Moment hierarchy for the spin-1/2 Heisenberg model on a bond-depleted face-centred cubic lattice, J = (−1, 1)

Spins 1/2 sit on an infinite face-centred cubic lattice with 1/4 of its bonds removed. Its 3D cell has four sites (A1 to A4), and A2(−1,0,0) is A2 shifted by (−1,0,0) cells. Each cell's 18 bonds form two symmetry classes:
class 1, J₁ = −1: A1–A2, A1–A3, A1–A4, A2–A3, A2–A4, A3–A4 (making tetrahedra)
class 2, J₂ = 1: A1–A2(−1,0,0), A1–A2(0,0,1), A1–A3(0,1,0), A1–A3(0,0,1), A1–A4(−1,0,0), A1–A4(0,1,0), A2–A3(1,0,0), A2–A3(0,1,0), A2–A4(0,1,0), A2–A4(0,0,−1), A3–A4(−1,0,0), A3–A4(0,0,−1) (making a connected net)
H = Σ J Sᵢ·Sⱼ counts each bond once, with ħ = 1. Bound the ground-state energy per site, e.

Bounds and proved ranges are rounded outwards (lower ends down, upper ends up), and a tiny safety margin can shift even round values. Gaps and percentages come from the printed numbers.

Let c₁, c₂ be the means of ⟨S·S⟩ over each class. Then e = −1.5 c₁ + 3c₂. Adding angular momenta shows −c₁ ≥ −1/4 on a bond and 6c₂ ≥ −2 on a six-arm star (A1, A2(−1,0,0), A2(0,0,1), A3(0,1,0), A3(0,0,1), A4(−1,0,0), A4(0,1,0)). Multiplying by 1.5 and 0.5 and summing gives e ≥ −1.3750.

Any state bounds e from above. These repeat a unit along the given cell vectors, perhaps with commuting or disjoint gates on top, so that interval arithmetic can evaluate them on the infinite lattice.
optimized unit | repeated by | e ≤
eight unentangled spins | (1,1,0) (1,0,1) (0,1,1) | −1.125 + 10⁻⁶
eight spins with 36 commuting gates exp(−iθSᶻSᶻ), one a bond, in local axes | (1,1,0) (1,0,1) (0,1,1) | −1.2259
one 16-site cluster | (1,1,−2) (1,0,1) (0,1,1) | −1.1772
one 16-site cluster joined by four 4-site gates | (1,0,1) (1,0,−1) (0,2,0) | −1.2073

The matrix ⟨P†Q⟩ over any list of operators is positive semidefinite in every state. A ground state averaged over symmetries keeps its energy, so entries can be equated under translations and 24 point operations, and many vanish or coincide by spin symmetries and time reversal. Optimizing over the remaining entries, or moments, is a semidefinite program, whose dual certificate is verified in interval arithmetic. The list is centred on A1, with 1 included, and reach is the sum of an operator's sites' distances from the centre, in bonds. For example, with A1, A2, A2(−1,0,0) as sites 0 to 2, the matrix's real part, summed over components, includes
P \ Q | S₀ | S₁ | S₂ | iS₀×S₁ | iS₀×S₂
S₀ | 3/4 | c₁ | c₂ | −c₁ | −c₂
S₁ | c₁ | 3/4 | ⟨S₁·S₂⟩ | c₁ | 0
S₂ | c₂ | ⟨S₁·S₂⟩ | 3/4 | 0 | c₂
iS₀×S₁ | −c₁ | c₁ | 0 | 3/8 − (1/2)c₁ | (1/2)⟨S₁·S₂⟩
iS₀×S₂ | −c₂ | 0 | c₂ | (1/2)⟨S₁·S₂⟩ | 3/8 − (1/2)c₂

rung | operators added (how many) | moments | e ≥ | relative gap to −1.2259 | uncertified c₁, c₂ | seconds
1 | Sᵢ to reach 1 (10) | 7 | −3.3751 | 175% | 0.75, −0.75 | <0.1
2 | Sᵢ to reach 2 (43) | 36 | −3.3751 | 175% | 0.75, −0.75 | <0.1
3 | Sᵢ·Sⱼ on bonds to reach 2 (21) | 56 | −1.5631 | 28% | 0.25, −0.40 | <0.1
4 | Sᵢ×Sⱼ on bonds to reach 3 (69) | 335 | −1.3031 | 6.3% | 0.24, −0.31 | 0.2
5 | rank-2 SᵢSⱼ on bonds to reach 2 (21) | 335 | −1.3031 | 6.3% | 0.24, −0.31 | 0.2
6 | products of spins two steps apart to reach 2 (171) | 1140 | −1.2743 | 3.9% | 0.24, −0.31 | 2
7 | three-spin products to reach 2 (144) | 1140 | −1.2718 | 3.7% | 0.24, −0.31 | 3
8 | Sᵢ to reach 3 (127); Sᵢ·Sⱼ on bonds to reach 4 (120); Sᵢ×Sⱼ on bonds to reach 4 (120); rank-2 SᵢSⱼ on bonds to reach 4 (120) | 3521 | −1.2603 | 2.8% | 0.23, −0.30 | 20
Rank 2 is the symmetric traceless part of the tensor product, and pairs two steps apart get all three products. Three-spin products live on connected triples, as Sᵢ(Sⱼ·Sₖ) and Sᵢ·(Sⱼ×Sₖ). The levels of a six-arm star require 6c₂ ≥ −2, but rungs 1, 2 and 3 have −4.50, −4.50 and −2.40. Rung 4 has −1.86.

Starting from rung 7's −1.2718, each group of operators is either dropped or extended by one shell, and the extensions' gains were used to choose rung 8:
operators | e ≥ if dropped | next reach (how many) | moments | e ≥ if extended
Sᵢ | −1.2815 | 3 (127) | 2187 | −1.2615
Sᵢ·Sⱼ on bonds | −1.2718 | 3 (69) | 1413 | −1.2714
Sᵢ×Sⱼ on bonds | −1.2815 | 4 (120) | 1923 | −1.2707
rank-2 SᵢSⱼ on bonds | −1.2718 | 3 (69) | 1413 | −1.2718
products of spins two steps apart | −1.2844 | not run | – | –
three-spin products | −1.2743 | not run | – | –
Dropping products of spins two steps apart costs most, 0.0126 or 27% of that rung's gap. Of the extensions that were run, that of Sᵢ gains most, 0.0103 or 22% of that rung's gap. Adding Sᵢ·Sⱼ on bonds gained 1.812 at first, but none of that is lost by dropping them now.

Rung 8 raises the −1.3750 worked out above to −1.2603, with a separate certificate that isn't printed. So −1.2603 ≤ e ≤ −1.2259, which is 0.1009 to 0.1353 below the unentangled state's −1.125. Quantum Monte Carlo on 864 sites at temperature 1/40 gives an uncertified −1.2399 ± 0.0003, 59% of the way from the lower bound to the upper. Minimizing and maximizing a mean under rung 7 and e ≤ −1.2259 bounds it too.
symmetry-averaged mean | rung 8, uncertified | best trial state | proved range
c₁ | 0.235 | 0.233 | ≥ 0.201
c₂ | −0.303 | −0.292 | −0.310 to −0.283
S·S on A1–A2(−1,0,1) (2 steps) | 0.232 | not run | ≥ 0.172
S·S on A1–A1(1,0,0) (2 steps) | −0.235 | not run | −0.285 to −0.172
S·S on A1–A2(−1,1,1) (3 steps) | −0.229 | not run | −0.309 to −0.108
S·S on A1–A1(1,−1,0) (3 steps) | 0.226 | not run | ≥ 0.119

At other values of J₂, rung 7 and a state with commuting gates, its repeating unit and angles chosen afresh for each row, give these bounds, beside the rung's uncertified means:
J₂ | e ≥ | e ≤ | relative gap | c₁ | c₂ | S·S on A1–A2(−1,0,1)
0.25 | −0.5910 | −0.5766 | 2.5% | 0.25 | −0.30 | 0.24
0.5 | −0.8154 | −0.7901 | 3.2% | 0.24 | −0.30 | 0.24
0.75 | −1.0428 | −1.0072 | 3.5% | 0.24 | −0.30 | 0.23
1.25 | −1.5016 | −1.4454 | 3.9% | 0.23 | −0.31 | 0.23
1.5 | −1.7319 | −1.6654 | 4.0% | 0.23 | −0.31 | 0.23
2 | −2.1937 | −2.1061 | 4.2% | 0.23 | −0.31 | 0.23